Density-matrix conditions for a seven-site cluster with eight bonds in the Hubbard model

The seven sites have one orbital each, and the eight bonds are 1–2–3, 4–5, 6–7, 1–3, 1–4, 1–5 and 1–6. The Hamiltonian is H = −t Σ hᵢⱼ + U Σ nᵢ↑nᵢ↓, where hᵢⱼ = Σσ (c†ᵢσ cⱼσ + h.c.) hops along a bond. Here t = −1 and U = 4, so energies are in units of |t|.

We bound E₀, the lowest energy of this finite lattice model with seven electrons and any spin, by minimizing ⟨H⟩ under conditions that every two-electron density matrix obeys. The dual solutions are verified in interval arithmetic.

Bounds are rounded outwards (lower ones down, upper ones up, after a tiny safety margin that can shift even round values). Gaps, gains and their percentages come from the printed numbers.

The one-electron levels are −2, −1 (twice), −0.732, 1 (twice) and 2.732, so seven free electrons leave an open shell, with one in the orbital at −0.732. The best determinant found gives E₀ ≤ −2.976 and a Lanczos vector of spin 1/2 over 1225 determinants gives E₀ ≤ −3.813, a correlation energy of 0.837.

Averaged over spin rotations and the eight permutations of the sites that preserve H, the one- and two-electron density matrices have 168 distinct entries, which fix ⟨H⟩ and are tied by ⟨Σnᵢ⟩ = 7 and ⟨c†c(Σnᵢ − 7)⟩ = 0. Condition D asks for ⟨A†A⟩ ≥ 0 for every combination A of products cc, which gives blocks of 28 singlet and 21 triplet pairs. Alone, it lets all 21 electron pairs take the ground state of two electrons with the one-body terms divided by 6. That energy is at least −0.4795 for a singlet and −0.5001 for a triplet, so E₀ ≥ 21×(−0.5001) = −10.5021. This puts 3.50 electrons in one orbital.

Q does the same for c†c†, and G for c†c less a constant, with 49 charge and 49 spin operators. T1 and T2 ask for ⟨A†A + AA†⟩ ≥ 0 with A made of ccc or of c†cc, in which three-electron terms cancel; T2 has 343 spin-½ and 147 spin-3/2 operators. Symmetry splits the blocks further.

conditions | largest block | seconds | E₀ ≥ | gap/correlation energy
DQ | 13 | 0.04 | −5.493 | 201%
DG | 19 | 0.07 | −4.362 | 66%
DQG | 19 | 0.1 | −4.273 | 55%
DQG + T1 | 34 | 0.2 | −3.996 | 22%
DQG + T2 terms within a bond | 25 | 0.1 | −4.272 | 55%
DQG + T2 terms on any two sites | 49 | 0.2 | −4.161 | 42%
DQG + T1 + T2 | 106 | 0.8 | −3.926 | 14%
DQG at Sᶻ = ½, without the spin average | 37 | 0.3 | −4.094 | 34%

The optima found violate the missing conditions by these lowest eigenvalues, for A with a unit vector of coefficients over distinct products of spin orbitals.

optimum | Q (singlet, triplet) | G (charge, spin) | T1 (spin ½, 3/2) | T2 (spin ½, 3/2)
D | −2.5, −0.75 | −6.6, −1.2 | −2.5, −0.75 | −7.0, −1.8
DQ | imposed | −0.39, −0.41 | −0.12, −0.093 | −0.52, −0.46
DG | −0.12, −0.0016 | imposed | −0.13, −0.019 | −0.14, −0.054
DQG | imposed | imposed | −0.054, −0.056 | −0.052, −0.057
DQG + T1 | imposed | imposed | imposed | −0.028, −0.023

A most violated T2 operator at the DQG optimum has 0%, 13% and 87% of its weight on one, two and three sites. Of the 0.347 that T1 and T2 gain together, T1 alone brings 80% and T2 within bonds 0.3%. Taking one block out of DQG lowers its unrounded bound by 0.201 for G's spin block, 0.102 for D's singlets, 0.089 for Q's singlets, 0.042 for G's charge block and 0.007 for D's triplets, and by under 0.001 for Q's triplets. Some of the uncertified optimal moments compare with the symmetry-averaged trial state's as follows.

moment | DQ | DQG | all five | trial state
⟨n₁⟩ | 1.019 | 1.025 | 1.009 | 0.948
⟨n₂⟩ | 1.013 | 1.009 | 1.014 | 1.043
⟨n₆⟩ | 0.960 | 0.961 | 0.957 | 0.918
⟨n₇⟩ | 0.971 | 0.977 | 0.980 | 0.961
⟨n₁↑n₁↓⟩ | 0.088 | 0.126 | 0.139 | 0.100
⟨n₂↑n₂↓⟩ | 0.061 | 0.087 | 0.098 | 0.116
⟨n₆↑n₆↓⟩ | 0.043 | 0.078 | 0.087 | 0.082
⟨n₇↑n₇↓⟩ | 0.036 | 0.058 | 0.060 | 0.046
⟨h₁₂⟩ | −0.648 | −0.663 | −0.617 | −0.429
⟨h₁₆⟩ | −0.727 | −0.781 | −0.859 | −1.080
⟨h₂₃⟩ | −1.210 | −1.032 | −1.072 | −1.371
⟨h₆₇⟩ | −1.402 | −1.223 | −1.174 | −1.037
⟨S₁·S₂⟩ | −0.234 | −0.140 | −0.094 | −0.013
⟨S₁·S₆⟩ | −0.263 | −0.198 | −0.226 | −0.312
⟨S₂·S₃⟩ | −0.825 | −0.380 | −0.368 | −0.571
⟨S₆·S₇⟩ | −1.074 | −0.507 | −0.450 | −0.351
natural occupation 3 | 1.617 | 1.525 | 1.549 | 1.729
natural occupation 4 | 1.454 | 1.413 | 1.326 | 1.041
natural occupation 5 | 0.184 | 0.299 | 0.316 | 0.286

As the electron number N varies, the first three rungs give these lower bounds.

N | best determinant | trial spin | E₀ ≤ | DQ | DG | DQG | last gap/correlation energy
3 | −3.999 | 1/2 | −4.208 | −4.391 | −4.237 | −4.231 | 11%
4 | −4.942 | 1 | −5.134 | −5.407 | −5.172 | −5.167 | 17%
5 | −4.801 | 1/2 | −5.216 | −5.831 | −5.504 | −5.434 | 53%
6 | −4.124 | 0 | −4.759 | −5.986 | −5.335 | −5.182 | 67%
7 | −2.976 | 1/2 | −3.813 | −5.493 | −4.362 | −4.273 | 55%
8 | −0.884 | 0 | −2.102 | −3.413 | −2.476 | −2.221 | 9.8%
9 | 2.564 | 1/2 | 1.724 | 0.788 | 0.515 | 1.525 | 24%